Effective mass along ∇z from the ground state's density, in a tetragonal lattice with space group P4₂/nnm

In the infinite continuum, H = −∇² + (∇²√ρ)/√ρ has ground state √ρ, where

ρ = 1 + 0.2 C₁ + 0.8 C₂
C₁ = sin x sin z − sin y sin z
C₂ = cos x cos y cos z

The coordinates are the phases of the reciprocal basis vectors, in which ∇² = ∂x² + ∂y² + 1.5∂z². For small k along ∇z the lowest band is φ|k|². Bound φ = m/m*, which is also a mean-field condensate's superfluid fraction at this density.

Bounds are rounded outwards (lower ones down, upper ones up). Percentages come from the printed numbers.

For periodic u, the state √ρ exp(iκ(z + u)) has energy κ²J, where J = ⟨ρ|∇(z + u)|²⟩ is a mean over the cell. The best u is exact to order κ², so φ = min J/1.5. Subdividing the cell proves 0.19 ≤ ρ ≤ 1.81, so φ ≥ 0.19. By Cauchy–Schwarz, any conserved current also gives a lower bound. A uniform one gives φ ≥ 1/⟨1/ρ⟩ ≥ 0.87, and straight streamlines (Leggett) the mean of each line's harmonic mean, φ ≥ 0.88. At fixed z, ρ averages to 1, so no u(z) improves on φ ≤ 1.

Any u has a residual r = ∇·ρ∇(z + u), and correcting it would lower J by exactly ⟨r (−∇·ρ∇)⁻¹ r⟩. Replacing ρ there by its extremes puts the minimum between J − R/0.19 and J − R/1.81, where R = ⟨r (−∇²)⁻¹ r⟩. These eight waves are needed, with −∇²f = tf:

wave | t | mean square
f₁ = sin x cos z − sin y cos z | 2.5 | 1/2
f₂ = cos x cos y sin z | 3.5 | 1/8
f₃ = sin 2x cos y − cos x sin 2y | 5 | 1/2
f₄ = sin 2z | 6 | 1/2
f₅ = sin x sin y sin 2z | 8 | 1/8
f₆ = cos 2x sin 2z + cos 2y sin 2z | 10 | 1/2
f₇ = sin 2x cos y cos 2z − cos x sin 2y cos 2z | 11 | 1/4
f₈ = cos 2x cos 2y sin 2z | 14 | 1/8

∇z·∇C₁ = 1.5 f₁ and ∇z·∇C₂ = −1.5 f₂. So u = 0 has r = 0.3 f₁ − 1.2 f₂ and R = 0.3²×(1/2)/2.5 + 1.2²×(1/8)/3.5 ≈ 0.06943, giving 0.756 ≤ φ ≤ 0.975, which gains nothing from below. Next vary u in f₁ and f₂.

−∇·(C₁∇f₁) = (3/2) f₄ − 4 f₅ − (5/4) f₆
−∇·(C₂∇f₁) = (1/2) f₃ + (5/4) f₇
−∇·(C₁∇f₂) = (3/4) f₃ − (3/2) f₇
−∇·(C₂∇f₂) = (3/8) f₄ + (5/8) f₆ + (7/8) f₈

With coefficients c₁ and c₂, J = 1.5 − 0.3 c₁ + 0.3 c₂ + 1.25 c₁² + 0.4375 c₂². Near its minimum, u = 0.12 f₁ − 0.34 f₂ has J ≈ 1.4306 and
r = −0.01 f₂ + 0.003 f₃ + 0.066 f₄ + 0.096 f₅ + 0.2 f₆ − 0.222 f₇ + 0.238 f₈.
Then R ≈ 0.00414 (its largest parts being 48% from f₆, 27% from f₇ and 12% from f₈), so 0.939 ≤ φ ≤ 0.953. The best u has the symmetry of ∇z·∇ρ, and all such waves up to a cutoff give:

symmetrized waves in u | J/1.5 ≤ | φ ≥ | φ ≤ | width/(1 − φ) | time
2 with t ≤ 3.5 | 0.954 | 0.939 | 0.953 | 28% | 0.8 ms
5 with t ≤ 6.5 | 0.954 | 0.939 | 0.953 | 28% | 2 ms
11 with t ≤ 11.5 | 0.9512 | 0.9478 | 0.9508 | 6.0% | 0.9 ms
25 with t ≤ 22 | 0.95055 | 0.94959 | 0.95045 | 1.7% | 1 ms
58 with t ≤ 38.5 | 0.950321 | 0.950226 | 0.950311 | 0.17% | 7 ms
128 with t ≤ 65.5 | 0.9502951 | 0.9502882 | 0.9502944 | 0.012% | 3 ms
282 with t ≤ 113.5 | 0.95029307 | 0.95029275 | 0.95029304 | 0.00058% | 30 ms

So 1.05230698 ≤ m*/m ≤ 1.05230731. Second order in ρ − 1 gives 1 − 0.06943/1.5, which is provably too high, by about 6.9% of 1 − φ. Along ∇x, φ lies in [0.9713, 0.9714], so that direction is lighter.

Changing the modulation gives:

ρ | second order | certified φ
1 + 0.1 C₁ + 0.4 C₂ | 0.9884 | [0.9882, 0.9883]
1 + 0.8 C₂ | 0.9657 | [0.9633, 0.9634]
1 + 0.2 C₁ | 0.9880 | [0.9877, 0.9878]